An electron in a nanocrystal of tetrahedral symmetry with 16 facets

In nm, the crystal is cut out by x + y − z ≤ 8 and 2x + y + z ≤ 13, with their images under permutations of x, y and z and changes of two signs. Bound the lowest eigenvalue λ of the continuum −∇² with hard walls, and the confinement energy 38.1λ/m meV for an effective mass of m = 0.067 electron masses.

Bounds are rounded outwards (lower ones down, upper ones up). Gaps, percentages and energies in meV come from the printed bounds.

facet | copies | corners | area | distance from (0, 0, 0) | copies×area/distance
x + y − z = 8 | 4 | (21/5, −2/5, −21/5), (3/4, 3/4, −13/2), (−2/5, 21/5, −21/5), (3/4, 13/2, −3/4), (21/5, 21/5, 2/5), (13/2, 3/4, −3/4) | 529√3/20 | 8√3/3 | 1587/40
2x + y + z = 13 | 12 | (13/2, −3/4, 3/4), (13/2, 3/4, −3/4), (21/5, 21/5, 2/5), (13/4, 13/4, 13/4), (21/5, 2/5, 21/5) | 79√6/10 | 13√6/6 | 2844/65

The volume is 4232/15 + 2054/5 = 10394/15, and a ball of that volume has a lower level (Faber–Krahn), so λ ≥ 0.3275. A trial state that is constant on scaled copies of the surface gives λ ≤ π²Σ(area/distance)/(3×volume) ≈ π²×83.4288/(3×692.933), at most 0.3961.

The section at height z or −z has the area S = 110 − 18z² for 0 ≤ z ≤ 2/5, 334/3 − 20z/3 − 29z²/3 for 2/5 ≤ z ≤ 3/4, 352/3 − 68z/3 + z² for 3/4 ≤ z ≤ 13/4, 61 + 12z − 13z²/3 for 13/4 ≤ z ≤ 21/5 and 208 − 58z + 4z² for 21/5 ≤ z ≤ 13/2. By Faber–Krahn in the plane it costs at least V = (2.4048255…)²π/S, so the lowest level of −f″ + Vf is a lower bound. With each slab's least V, integrate −f″ + Vf = 0.295f downwards from f(13/2) = 0:

down to z | largest S | V ≥ | −f′/f
6.4 | 0.6400 | 28.3 | 10.9
6 | 4.000 | 4.54 | 2.68
5.6 | 8.640 | 2.10 | 1.69
5.2 | 14.56 | 1.24 | 1.25
4.8 | 21.76 | 0.834 | 0.981
4.4 | 30.24 | 0.600 | 0.794
4 | 39.667 | 0.458 | 0.653
3.6 | 48.04 | 0.378 | 0.545
3.2 | 55.04 | 0.330 | 0.459
2.8 | 61.71 | 0.294 | 0.387
2.4 | 68.69 | 0.264 | 0.325
2 | 76.00 | 0.239 | 0.267
1.6 | 83.63 | 0.217 | 0.213
1.2 | 91.57 | 0.198 | 0.160
0.8 | 99.84 | 0.181 | 0.108
0.4 | 107.1 | 0.169 | 0.054
0 | 110.0 | 0.165 | 0.0020

With no node and f still growing at the middle, λ ≥ 0.295. Among states even under x ↔ y and x ↔ −y, Liu's Crouzeix–Raviart bound (11518 faces) puts the first two levels above 0.321 and 0.603. Given the second, Lehmann–Goerisch turns each Ritz upper bound into a lower one, here with polynomials on 72 tetrahedra:

degree | functions | lower | upper | gap/upper | time
2 | 91 | 0.336 | 0.354 | 5.1% | 20 ms
3 | 312 | 0.34601 | 0.34660 | 0.17% | 40 ms
4 | 746 | 0.34630 | 0.34641 | 0.032% | 0.1 s
6 | 2541 | 0.346361 | 0.346375 | 0.0040% | 0.6 s

With 0.346361 ≤ λ ≤ 0.346375, the energy is 196.960 to 196.969 meV, of which Faber–Krahn proves 95% and the slices 85%. The lowest level that is odd under x ↔ y lies in [0.69941, 0.69997], by the same method, so it is 200.75 to 201.09 meV higher.